The first light-hole miniband of a GaAs/AlGaAs superlattice with eight layers in 59.5 nm

At zero in-plane momentum, a light hole's envelope u(z) has H = −(d/dz) p (d/dz) + V, with p = (38.1/m) meV nm² for a relative mass m. These model layers repeat without end:

layer | material | d (nm) | V (meV) | m
1 | Al0.2Ga0.8As | 2.5 | 100 | 0.11
2 | GaAs | 12 | 0 | 0.09
3 | Al0.2Ga0.8As | 1.5 | 100 | 0.11
4 | GaAs | 12 | 0 | 0.09
5 | Al0.2Ga0.8As | 3.5 | 100 | 0.11
6 | GaAs | 15 | 0 | 0.09
7 | Al0.2Ga0.8As | 3 | 100 | 0.11
8 | GaAs | 10 | 0 | 0.09

Enclose miniband 1 for all Bloch vectors, in meV.

All bounds are rounded outwards (lower ones down, upper ones up). Widths, gaps and percentages come from the printed bounds.

A free (Neumann) cut lets u jump, so it can only lower the levels. A hard (Dirichlet) one forces u = 0, and can only raise them. Neither leaves any dependence on the Bloch vector. Cutting all eight interfaces leaves boxes with levels V + p(jπ/d)², from j = 0 if free and j = 1 if hard. Here p ≈ 346.364, 423.3, 346.364, 423.3, 346.364, 423.3, 346.364, 423.3 and pπ²/d² ≈ 547.0, 29.01, 1519, 29.01, 279.1, 18.57, 379.8, 41.78. Rounded outwards, the free levels start 0, 0 and the hard ones 19, 30.

Cutting through the middles of layers 1, 3, 5 and 7 leaves four wells.

between layers | lowest free levels ≥ | lowest hard levels ≤
1 and 3 | 9.52 | 20.73
3 and 5 | 10.20 | 19.78
5 and 7 | 9.04, 36.26 | 12.64, 50.63
7 and 1 | 14.28 | 25.35

Sorted, these put miniband 1 in [9.04, 12.64] and miniband 2 above 9.52, which doesn't separate them.

Each level is certified by a count. A layer's solution with end values u and w gives ⟨H − E⟩ = a(u² + w²) − 2buw, where q = √(|E − V|/p), a = pq cot qd and b = pq/sin qd (hyperbolic if E < V). Adding these forms gives an exact Schur complement, a cyclic matrix in which neighbouring interfaces couple by −b (the last by +b if u is antiperiodic). So the levels below E number Σ ⌊qd/π⌋, over layers with E > V, plus that matrix's negative pivots (Wittrick–Williams).

By Floquet theory the bottom of miniband 1 is the first periodic level. At E = 9.91, with p and q unrounded in the later columns:

layer | E − V | q | qd | a | b
1 | −90.09 | 0.5100 | 1.275 | 206.568 | 107.081
2 | 9.91 | 0.1530 | 1.836 | −17.593 | 67.117
3 | −90.09 | 0.5100 | 0.765 | 274.289 | 209.835
4 | 9.91 | 0.1530 | 1.836 | −17.593 | 67.117
5 | −90.09 | 0.5100 | 1.785 | 186.882 | 60.998
6 | 9.91 | 0.1530 | 2.295 | −57.294 | 86.475
7 | −90.09 | 0.5100 | 1.530 | 194.026 | 80.263
8 | 9.91 | 0.1530 | 1.530 | 2.643 | 64.825

From the interface before layer 1, the diagonal is 209.211, 188.975, 256.696, 256.696, 169.289, 129.588, 136.732, 196.669 and the corner entry −64.825. These rounded entries have pivots 209, 134, 223, 59.4, 93.4, 89.7, 53.4, 1.9, of the same signs as the exact ones, so the count is 0 + 0 = 0 and the bottom is above 9.91.

The top of miniband 1 is the first antiperiodic level. At E = 10.21:

layer | E − V | q | qd | a | b
1 | −89.79 | 0.5092 | 1.273 | 206.362 | 107.169
2 | 10.21 | 0.1553 | 1.864 | −19.820 | 68.666
3 | −89.79 | 0.5092 | 0.764 | 274.150 | 209.900
4 | 10.21 | 0.1553 | 1.864 | −19.820 | 68.666
5 | −89.79 | 0.5092 | 1.782 | 186.633 | 61.089
6 | 10.21 | 0.1553 | 2.330 | −62.324 | 90.590
7 | −89.79 | 0.5092 | 1.527 | 193.796 | 80.354
8 | 10.21 | 0.1553 | 1.553 | 1.170 | 65.754

From the interface before layer 1, the diagonal is 207.532, 186.542, 254.330, 254.330, 166.813, 124.309, 131.472, 194.966 and the corner entry 65.754. These rounded entries have pivots 208, 131, 218, 52.6, 77.2, 75.9, 23.4, −2.4, of the same signs as the exact ones, so the count is 0 + 1 = 1 and the top is below 10.21.

Bisecting on the same count gives the levels for each choice of cut:

cut at | bottom ≥ | top ≤ | excess over the last row's width | time
every interface | 0 | 19 | 6407% | –
every barrier | 9.04 | 12.64 | 1133% | 0.3 s
middle of layer 1 only | 9.796 | 10.223 | 46% | 0.1 s on average
middle of layer 2 only | 9.479 | 10.305 | 183% | –
middle of layer 3 only | 9.893 | 10.372 | 64% | –
middle of layer 4 only | 9.523 | 10.465 | 223% | –
middle of layer 5 only | 9.73 | 10.92 | 308% | –
middle of layer 6 only | 9.897 | 10.760 | 196% | –
middle of layer 7 only | 9.47 | 10.53 | 263% | –
middle of layer 8 only | 9.908 | 10.232 | 11% | –
no cut | 9.915 | 10.207 | – | 0.2 s

The free cut in layer 7 loses about 0.45 at the bottom. Adding γu² just after it and subtracting γu² just before it changes nothing in the uncut crystal, but makes the bound 9.782 at γ = −37, 9.915 at γ = −73 and −3.552 at γ = −150 meV nm. These γ are chosen from the uncut crystal's edge state, as about half, once and twice its p(du/dz)/u ≈ −73.2 there.

With no cut, the bottom is also at most 9.916 and the top at least 10.206, so the width lies in [0.290, 0.292]. Miniband 2 starts in [10.926, 10.927], so the gap above lies in [0.719, 0.721].